The spinless Salpeter equation for a particle of mass 1 in a charge screened by an exponential cloud

In the continuum in three dimensions (ħ = c = 1), H = √(p² + 1) + V(r), with V = −0.45(1/r + 0.05)e^(−0.1r). Bound the lowest level E for ℓ = 0 and 1. Gaps are relative to the binding energy below 1.

Bounds are rounded outwards (lower ones down, upper ones up). Gaps and other percentages come from the printed numbers.

Two local substitutes for the root give lower bounds. One is Herbst's inequality, which in the sector ℓ is |p| ≥ C/r with C = 2Γ(ℓ/2 + 1)²/Γ(ℓ/2 + ½)². It's applied after √(p² + 1) ≥ s|p| + √(1 − s²) for any s in [0, 1]. The other uses that the square root is operator monotone: for any φ(r), 1 + p² ≥ M = 1 + φ′ + (2ℓ + 2)φ/r − φ², so H ≥ V + √M if M ≥ 0. From above, the root lies below each tangent (1 + p² + μ²)/(2μ), which gives a Schrödinger operator, and Ritz's method can take it exactly in momentum space. All bounds are proved in interval arithmetic. Brackets show the gap to the best bound on the other side.

For ℓ = 0, where the binding energy is about 0.106 (uncertified):
- With C = 2/π and s = 0.71, V + 0.71C/r ≥ 0, with its minimum at r → ∞, and the mass adds about 0.7042, so E ≥ 0.704 (180%).
- φ = 0.314/r + 0.51r/√(0.01 + r²) gives M = 0.215404/r² + 1 + 1.20972/√(0.01 + r²) − 0.2601r²/(0.01 + r²) − 0.51r²/(0.01 + r²)^(3/2) and E ≥ 0.859 (34%), tightest at r ≈ 0.70.
- φ = 0.315/r + 0.5r/√(0.01 + r²) + 0.09r/(4 + r²) gives M = 0.215775/r² + 1 + 1.185/√(0.01 + r²) − 0.25r²/(0.01 + r²) + 0.2133/(4 + r²) − 0.5r²/(0.01 + r²)^(3/2) − 0.09r²/((4 + r²)√(0.01 + r²)) − 0.1881r²/(4 + r²)² and E ≥ 0.864 (29%), tightest at r ≈ 0.041, 0.70 and 1.9.
- φ = 0.3/r + 0.23r/√(0.01 + r²) + 0.112r/(4 + r²) + 0.269 gives M = 0.21/r² + 0.3766/r + 0.927639 + 0.552/√(0.01 + r²) − 0.12374r/√(0.01 + r²) − 0.0529r²/(0.01 + r²) + 0.2688/(4 + r²) − 0.060256r/(4 + r²) − 0.23r²/(0.01 + r²)^(3/2) − 0.05152r²/((4 + r²)√(0.01 + r²)) − 0.236544r²/(4 + r²)² and E ≥ 0.866 (27%), tightest at r ≈ 0.38, 2.4 and ∞.
- The best φ solves a Klein–Gordon problem: a validated node count shows 1 + p² ≥ max(0.869 − V, 0)², so E ≥ 0.869 (25%).
- The nonrelativistic tangent μ = 1 adds 1 to the level of p²/2 + V, at most −0.0791, so E ≤ 0.921 (49%).
- The tangent μ = 1.12 adds about 1.0064 to the level of p²/2.24 + V, at most −0.0912, so E ≤ 0.916 (44%).
- The radial function e^(−0.61r) has ⟨V⟩ ≈ −0.2522 and ⟨p²⟩ = 0.3721, so Jensen's inequality would put its kinetic term below 1.1714. Its momentum density, ∝ p²/(p² + 0.3721)⁴, gives about 1.1550, so E ≤ 0.903 (32%).
- Polynomials of 4, 6 and 8 terms times e^(−1.2r) give E ≤ 0.89838, 0.89563 and 0.89501 (2.7 s).
So 0.869 ≤ E ≤ 0.89501, a gap of 25%. The last Ritz step gained 2.4% of that.

For ℓ = 1, where the binding energy is about 0.00644 (uncertified):
- With C = π/2 and s = 0.29, V + 0.29C/r ≥ 0, with its minimum at r → ∞, and the mass adds about 0.957027, so E ≥ 0.9570 (568%).
- φ = 0.07/r + 12.6/(50 + r) gives M = 0.2051/r² + 1 + 48.636/(r(50 + r)) − 171.36/(50 + r)² and E ≥ 0.99272 (13%), tightest at r ≈ 8.9.
- φ = 0.074/r + 11.115/(50 + r) + 0.04686r/(10 + r) gives M = 0.216524/r² + 1 + 0.22736472/(10 + r) + 42.81498/(r(50 + r)) − 0.04686r/(10 + r)² − 0.0021958596r²/(10 + r)² − 1.0416978r/((10 + r)(50 + r)) − 134.658225/(50 + r)² and E ≥ 0.993539 (0.43%), tightest at r ≈ 8.4 and 27.
- φ = 0.0695/r + 11.3/(50 + r) + 0.0443r/(10 + r) − 0.0165r/(25 + r²) gives E ≥ 0.993545 (0.34%), tightest at r ≈ 3.7 and 11.
- The best φ gives E ≥ 0.993549 (0.27%).
- The nonrelativistic tangent μ = 1 adds 1 to the level of p²/2 + V, at most −0.0058646, so E ≤ 0.994136 (9.1%).
- The tangent μ = 1.021 adds about 1.0002160 to the level of p²/2.042 + V, at most −0.0062980, so E ≤ 0.993918 (5.7%).
- The radial function r e^(−0.22r) has ⟨V⟩ ≈ −0.0299005 and ⟨p²⟩ = 0.0484, so Jensen's inequality would put its kinetic term below 1.0239141. Its momentum density, ∝ p⁴/(p² + 0.0484)⁶, gives about 1.0235973, so E ≤ 0.993697 (2.3%).
- Polynomials of 4, 6 and 8 terms times r e^(−0.3r) give E ≤ 0.9935963, 0.9935691 and 0.9935667 (3.0 s).
So 0.993549 ≤ E ≤ 0.9935667, a gap of 0.27%. The last Ritz step gained 14% of that.

The step from ℓ = 0 to ℓ = 1 is therefore between 0.098 and 0.125.